A one-dimensional cluster A₂BC with contact forces

The real line holds two bosons A of mass 1, one particle B of mass 1 and one particle C of mass 4. H = Σpᵢ²/2mᵢ + Σgᵢⱼδ(xᵢ − xⱼ) over six pairs (ħ = 1), where g(AA) = −2, g(AB) = 1, g(AC) = −4 and g(BC) = −3. Is A₂BC stable, and where is the bottom E of its spectrum?

Decimal bounds, including those on the margin of stability, are rounded outwards (lower ones down, upper ones up). Percentages come from the printed bounds.

A pair of reduced mass μ has the cusp exp(−κ|x|), with κ = −μg: κ(AA) = 2 × 1/2 = 1, κ(AB) = −1 × 1/2 = −1/2, κ(AC) = 4 × 4/5 = 16/5 and κ(BC) = 3 × 4/5 = 12/5. So A₂ is bound at −½ × 1 × 2 = −1, AC is bound at −½ × 16/5 × 4 = −32/5 and BC is bound at −½ × 12/5 × 3 = −18/5.

Hall–Post: the internal kinetic energy is the sum of the pairs' relative ones with weights (mᵢ + mⱼ)/7, and each weight divides that pair's energy. Dropping the AB repulsion leaves E ≥ −1/(2/7) − 2 × (32/5)/(5/7) − (18/5)/(5/7) = −1323/50 = −26.4600.

Barta: E is at least the least Hψ/ψ of any positive ψ. The product ψ of the six cusps cancels every δ, and decays in each gap at the rate a = Σκ of the pairs spanning it. With vᵢ = −∂ᵢ ln ψ/mᵢ, the six orderings up to reflection have
ordering | a | v | Hψ/ψ = −Σ½mv² | probability
AABC | 37/10, 27/5, 44/5 | −37/10, −17/10, −17/5, 11/5 | −1369/200 − 289/200 − 289/50 − 242/25 = −95/4 | 0.0550
AACB | 37/10, 27/5, 7/5 | −37/10, −17/10, 1, 7/5 | −1369/200 − 289/200 − 2 − 49/50 = −1127/100 | 0.3457
ABAC | 37/10, 61/10, 44/5 | −37/10, −12/5, −27/10, 11/5 | −1369/200 − 72/25 − 729/200 − 242/25 = −461/20 | 0.0487
ABCA | 37/10, 61/10, 37/10 | −37/10, −12/5, 3/5, 37/10 | −1369/200 − 72/25 − 18/25 − 1369/200 = −1729/100 | 0.1158
ACAB | 37/10, 61/10, 7/5 | −37/10, −3/5, 47/10, 7/5 | −1369/200 − 18/25 − 2209/200 − 49/50 = −1959/100 | 0.3061
BAAC | 7/5, 61/10, 44/5 | −7/5, −47/10, −27/10, 11/5 | −49/50 − 2209/200 − 729/200 − 242/25 = −507/20 | 0.1287
The least value, in BAAC, proves E ≥ −507/20 = −25.3500. The probabilities go as 1/Πa, and averaging with their unrounded values gives E ≤ −17.5856.

The v need not be a gradient. Squaring ∂ᵢ + mᵢvᵢ proves E ≥ −max Σ½mv² whenever the separation speeds of two neighbours, before and after their exchange, add up to at least −2g: 4 for AA, −2 for AB, 8 for AC and 6 for BC. The optimum rounds to this, with v reversed and negated in mirror images.
ordering | v | Σ½mv²
AABC | −3.27, −1.27, −3.09, 1.91 | 18.22315
AACB | −4.47, −2.47, 1.19, 2.19 | 18.27115
ABAC | −3.3, −2.17, −2.35, 1.96 | 18.2439
ABCA | −3.46, −2.54, 0.46, 4.15 | 18.24605
ACAB | −4.26, −0.25, 4.09, 1.17 | 18.2473
BAAC | −1.03, −4.16, −2.16, 1.83 | 18.21385
In ACAB, for instance, AC has 4.01 + 3.99 = 8 with CAAB, CA has 4.34 + 3.66 = 8 with AACB and AB has −2.92 + 0.92 = −2 with ACBA. Hence E ≥ −18.27115.

For an upper bound, let the rate in a gap depend freely on the two groups that it separates: a = 4 for A–ABC, 1.6 for B–A₂C, 8.1 for C–A₂B, 6.2 for A₂–BC and 5.8 for AB–AC.
ordering | probability | v | Σ½mv² | contacts Σga
AABC | 0.0575 | −4, −2.2, −1.9, 2.025 | 20.43 | −8 + 6.2 − 24.3 = −26.1
AACB | 0.2913 | −4, −2.2, 1.15, 1.6 | 14.35 | −8 − 24.8 − 4.8 = −37.6
ABAC | 0.0615 | −4, −1.8, −2.3, 2.025 | 20.47 | 4 + 5.8 − 32.4 = −22.6
ABCA | 0.1245 | −4, −1.8, 0.45, 4 | 18.03 | 4 − 17.4 − 16 = −29.4
ACAB | 0.3114 | −4, −0.45, 4.2, 1.6 | 18.51 | −16 − 23.2 + 1.6 = −37.6
BAAC | 0.1538 | −1.6, −4.2, −2.3, 2.025 | 20.95 | 1.6 − 11.6 − 32.4 = −42.4
The unrounded entries give E ≤ −17.8924, and sums of 3, 8 and 24 such functions, with identical particles told apart and then symmetrized, give −17.9548, −18.0339 and −18.0418 (1.1 s).

Against E ≤ −18.0418, relative gaps are 47% for Hall–Post, 41% for Barta and 1.1% for the unrounded v, whose bound is −18.2449 (10 ms). Dropping the AB repulsion lowers that to −20.687. Uncertified, the optimum's multipliers (and the trial state) give probability 0.325 (0.316) to ACAB, 0.247 (0.273) to AACB and 0.189 (0.173) to BAAC, the trial state's three likeliest orderings, while ⟨δ⟩ is 2.31 (2.31) for AA, 0.90 (1.00) for AB, 3.55 (3.56) for AC and 1.74 (1.66) for BC.

The same bound on the fragments gives thresholds of at least −16.9197 for B + A₂C, at least −8.8991 for A + ABC, −32/5 for AB + AC, −23/5 for A₂ + BC and at least −1.0001 for C + A₂B. So A₂BC is stable, by at least 1.1221, or about 6.2% of |E|.